Contact forces on a line: energy bounds for AAABC with masses 1 : 1 : 1

Particles on a continuous line, at zero total momentum, have H = Σpᵢ²/2mᵢ − Σgᵢⱼ δ(xᵢ − xⱼ), with ħ = 1, masses m_A = 1, m_B = 1 and m_C = 1, and couplings g_AA = 1, g_AB = 3, g_AC = 2 and g_BC = 4. Like particles are bosons. Bound the bottom E of the spectrum of AAABC, and test its stability.

Bounds given as decimals are rounded outwards (lower ones down, upper ones up), and decimal values of ε down. Percentages come from the printed numbers.

Pairs. If the kinetic energy is shared out as Σaᵢⱼpᵢⱼ², with pᵢⱼ conjugate to xᵢ − xⱼ, each attractive pair contributes at least −g²/4a. With μ the reduced mass, the naive a = 1/(8μ) drops the pairs' overall motion, and Hall and Post's a = (mᵢ + mⱼ)/(2μΣm) does not. Their optimized version also mixes spectators' momenta into each pᵢⱼ (particles are numbered alphabetically). Percentages are gaps to the best upper bound, relative to its size.
The attractive pairs AA, AB, AC and BC get a = (1/4, 1/4, 1/4, 1/4) and E ≥ 3 × (−1) + 3 × (−9) + 3 × (−4) − 16 = −58 (126%), or a = (2/5, 2/5, 2/5, 2/5) and E ≥ 3 × (−5/8) + 3 × (−45/8) + 3 × (−5/2) − 10 = −145/4 (41%). With p₁₂ = (p₁ − p₂)/2, p₁₄ = (p₁ − p₄)/2 − (3/20)(p₂ + p₃ + p₅), p₁₅ = (p₁ − p₅)/2 − (1/11)(p₂ + p₃ + p₄) and p₄₅ = (p₄ − p₅)/2 + (1/16)(p₁ + p₂ + p₃), the shares can be a = (0.20487, 0.52408, 0.35775, 0.62778), rounded down, and E ≥ −31.30 (22%).

Orderings. Cut space into the orderings of the particles, and split each contact's g into shares y and y′ for the two orderings that meet there. In one ordering, give the particles numbers u that step up by y from left to right. Completing the squares |∂ᵢΨ + 2mᵢuᵢΨ|², with Σmu shifted to 0, absorbs those shares and leaves the energy ε = −2[Σmu² − (Σmu)²/Σm], so E ≥ min ε. One choice is y = g/2. Another is Barta's, 2mᵢuᵢ = −∂ᵢ ln ψ for ψ = exp(−Σκᵢⱼ|xᵢ − xⱼ|) with κ = μg, and then ε is ψ's local energy. Mirror images are counted together.
Here κ = 1/2 (AA), 3/2 (AB), 1 (AC) and 2 (BC).
ordering | ε for y = g/2 | 2mu from ψ | its ε
AAABC | −133/5 | −7/2, −5/2, −3/2, 5/2, 5 | −26
AAACB | −20 | −7/2, −5/2, −3/2, 1, 13/2 | −32
AABAC | −147/5 | −7/2, −5/2, −1/2, 3/2, 5 | −23
AABCA | −188/5 | −7/2, −5/2, −1/2, 3, 7/2 | −20
AACAB | −103/5 | −7/2, −5/2, −1, 1/2, 13/2 | −31
AACBA | −177/5 | −7/2, −5/2, −1, 7/2, 7/2 | −22
ABAAC | −25 | −7/2, −7/2, 1/2, 3/2, 5 | −26
ABACA | −158/5 | −7/2, −7/2, 1/2, 3, 7/2 | −23
ACAAB | −92/5 | −7/2, −3, −1/2, 1/2, 13/2 | −32
BAAAC | −67/5 | −13/2, −1/2, 1/2, 3/2, 5 | −35
Halving is limited by AABCA, where u = (0, 1/2, 2, 4, 5) and E ≥ −2[181/4 − (23/2)²/5] = −188/5 (46%). Barta's choice is limited by BAAAC, and gives E ≥ −35 (36%).

Best shares. Maximizing min ε, with y + y′ ≥ g at each contact, is a convex problem, whose solution is rounded here. The last column compares its multipliers with the orderings' probabilities in the best one-term trial state, each rounded so that they add up to 1.
ordering | y | ε | probability
AAABC | 0.5, 0.5, 1.741, 1.613 | −25.90 | 0.100 / 0.097
AAACB | 0.5, 0.5, 1.133, 2.387 | −25.88 | 0.091 / 0.082
AABAC | 0.5, 1.148, 1.259, 1.501 | −25.88 | 0.103 / 0.106
AABCA | 0.5, 1.179, 1.87, 0.499 | −25.88 | 0.124 / 0.139
AACAB | 0.5, 0.806, 0.867, 2.397 | −25.90 | 0.093 / 0.086
AACBA | 0.5, 0.821, 2.13, 0.603 | −25.89 | 0.121 / 0.133
ABAAC | 0.57, 1.852, 0.5, 1.505 | −25.89 | 0.095 / 0.094
ABACA | 0.589, 1.821, 1.179, 0.495 | −25.88 | 0.115 / 0.123
ACAAB | 0.493, 1.194, 0.5, 2.411 | −25.88 | 0.087 / 0.080
BAAAC | 2.43, 0.5, 0.5, 1.507 | −25.89 | 0.071 / 0.060
So E ≥ −25.90, and with six decimals in y, E ≥ −25.89 (0.70%, 0.1 s).

Upper bounds. The state exp(−Σ c × gap between neighbours) is continuous if each rate c depends only on the two groups that the gap separates, and an ordering then has weight Π1/c, as does its mirror image.
Barta's ψ has c = 7/2 (A|AABC), 13/2 (B|AAAC), 5 (C|AAAB), 6 (AA|ABC), 7 (AB|AAC), 13/2 (AC|AAB) and 15/2 (BC|AAA), and the weighted mean of its ε gives E ≤ −25.47. Rates (3.8, 5.9, 5, 6.2, 7, 6.7, 7.3) give −25.67, and a sum of six such terms gives −25.71 (3.3 s).

Result. The same method bounds the fragments, whose energies are the break-up thresholds. For the whole cluster, −25.89 ≤ E ≤ −25.71. The thresholds obey E(AABC) ≥ −16.52, E(AAAB) ≥ −10.92, E(ABC) + E(AA) ≥ −9.55 and E(AAB) + E(AC) ≥ −6.82, and the rest are no lower than the last, so AAABC is stable by at least 9.1.